Quenched free energy of a disordered gas of trimers on a chain

Rods cover three consecutive sites of an infinite chain without overlapping. A step adds a site, with weight u if a rod starts there or v if it is empty. Steps are independently of type A with (u, v) = (3, 3), B with (u, v) = (6, 6) or C with (u, v) = (1, 4), equally likely. Bound γ = lim ⟨ln Z⟩/N = −βf per step.

Bounds are rounded outwards (lower ones down, upper ones up), and the gaps between them come from the printed numbers.

The state is how many further sites are already covered, 0, 1 or 2. From the old state (row) to the new (column), the transfer matrices are A = [3 0 3; 1 0 0; 0 1 0], B = [6 0 6; 1 0 0; 0 1 0] and C = [4 0 1; 1 0 0; 0 1 0].

By Jensen, averaging Z itself bounds γ from above: (1/3)A + (1/3)B + (1/3)C = [13 0 10; 3 0 0; 0 3 0]/3 has the characteristic polynomial 3λ³ − 13λ² − 10 and top eigenvalue 4.4981, so γ ≤ 1.5037. Multiplying each type's matrix by some c > 0 only adds ⟨ln c⟩ to γ, but can improve this annealed bound (Morita). Annealing shifts the types' frequencies to 0.240, 0.458 and 0.302, and c = (10, 5, 8) counters that. It gives [92 0 68; 23 0 0; 0 23 0]/3, with eigenvalue 31.9702, and subtracting (1/3) ln 10 + (1/3) ln 5 + (1/3) ln 8 leaves γ ≤ 1.4677. Such weights on runs of 2 and 3 steps give 1.467354 and 1.4673425. From below, ln Z is convex in the entries' logarithms, so each entry may be replaced by its geometric mean: [4.1602 0 2.6207; 1 0 0; 0 1 0] has eigenvalue 4.3018, and γ ≥ 1.4590.

End the product of matrices with the column e = (4, 1, 1), which doesn't change γ. A step M after the k steps W multiplies Z by a weighted mean of the ratios of WMe's components to We's, whatever came earlier. So the mean logarithms of the least and greatest ratio bound γ.
k = 0: Ae = (15, 4, 1): 1 to 4; Be = (30, 4, 1): 1 to 15/2; Ce = (17, 4, 1): 1 to 17/4. So ln 1 ≤ γ ≤ (1/3) ln 4 + (1/3) ln(15/2) + (1/3) ln(17/4), or 0.000 ≤ γ ≤ 1.617.
k = 1: AAe = (48, 15, 4): 16/5 to 4; ABe = (93, 30, 4): 4 to 15/2; ACe = (54, 17, 4): 18/5 to 17/4; BAe = (96, 15, 4): 16/5 to 4; BBe = (186, 30, 4): 4 to 15/2; BCe = (108, 17, 4): 18/5 to 17/4; CAe = (61, 15, 4): 61/17 to 4; CBe = (121, 30, 4): 4 to 15/2; CCe = (69, 17, 4): 4 to 17/4. So 1.301 ≤ γ ≤ 1.617.
k = 2: AAAe = (156, 48, 15): 16/5 to 15/4; AABe = (291, 93, 30): 97/16 to 15/2; AACe = (174, 54, 17): 18/5 to 17/4; ABAe = (300, 96, 15): 16/5 to 15/4; ABBe = (570, 186, 30): 190/31 to 15/2; ABCe = (336, 108, 17): 18/5 to 17/4; ACAe = (195, 61, 15): 61/17 to 15/4; ACBe = (375, 121, 30): 125/18 to 15/2; ACCe = (219, 69, 17): 73/18 to 17/4; BAAe = (312, 48, 15): 16/5 to 15/4; BABe = (582, 93, 30): 97/16 to 15/2; BACe = (348, 54, 17): 18/5 to 17/4; BBAe = (600, 96, 15): 16/5 to 15/4; BBBe = (1140, 186, 30): 190/31 to 15/2; BBCe = (672, 108, 17): 18/5 to 17/4; BCAe = (390, 61, 15): 61/17 to 15/4; BCBe = (750, 121, 30): 125/18 to 15/2; BCCe = (438, 69, 17): 73/18 to 17/4; CAAe = (196, 48, 15): 16/5 to 15/4; CABe = (376, 93, 30): 376/61 to 15/2; CACe = (220, 54, 17): 18/5 to 17/4; CBAe = (388, 96, 15): 16/5 to 15/4; CBBe = (748, 186, 30): 68/11 to 15/2; CBCe = (436, 108, 17): 18/5 to 17/4; CCAe = (248, 61, 15): 61/17 to 15/4; CCBe = (488, 121, 30): 488/69 to 15/2; CCCe = (280, 69, 17): 280/69 to 17/4. So 1.459 ≤ γ ≤ 1.595.

Gaps are relative to the plain annealed bound's excess over the last row's midpoint, 0.0364.
k | sequences | γ ≥ | γ ≤ | gap | time
2 | 27 | 1.459 | 1.595 | 374% | <0.01 s
3 | 81 | 1.459 | 1.471 | 33% | <0.01 s
4 | 243 | 1.4626 | 1.4678 | 14% | <0.01 s
5 | 729 | 1.46724 | 1.46779 | 1.5% | <0.01 s
6 | 2,187 | 1.46731 | 1.46752 | 0.58% | 0.01 s
7 | 6,561 | 1.467319 | 1.467346 | 0.074% | 0.03 s
8 | 19,683 | 1.4673361 | 1.4673435 | 0.020% | 0.08 s
10 | 177,147 | 1.46734225 | 1.46734253 | 0.00077% | 0.9 s

The periodic chain ABC = [75 18 18; 24 6 6; 4 0 1] grows at 1.4676 per step, above γ. Long pure stretches, with eigenvalues 3.2790, 6.1582 and 4.0606, give 1.4689, above γ.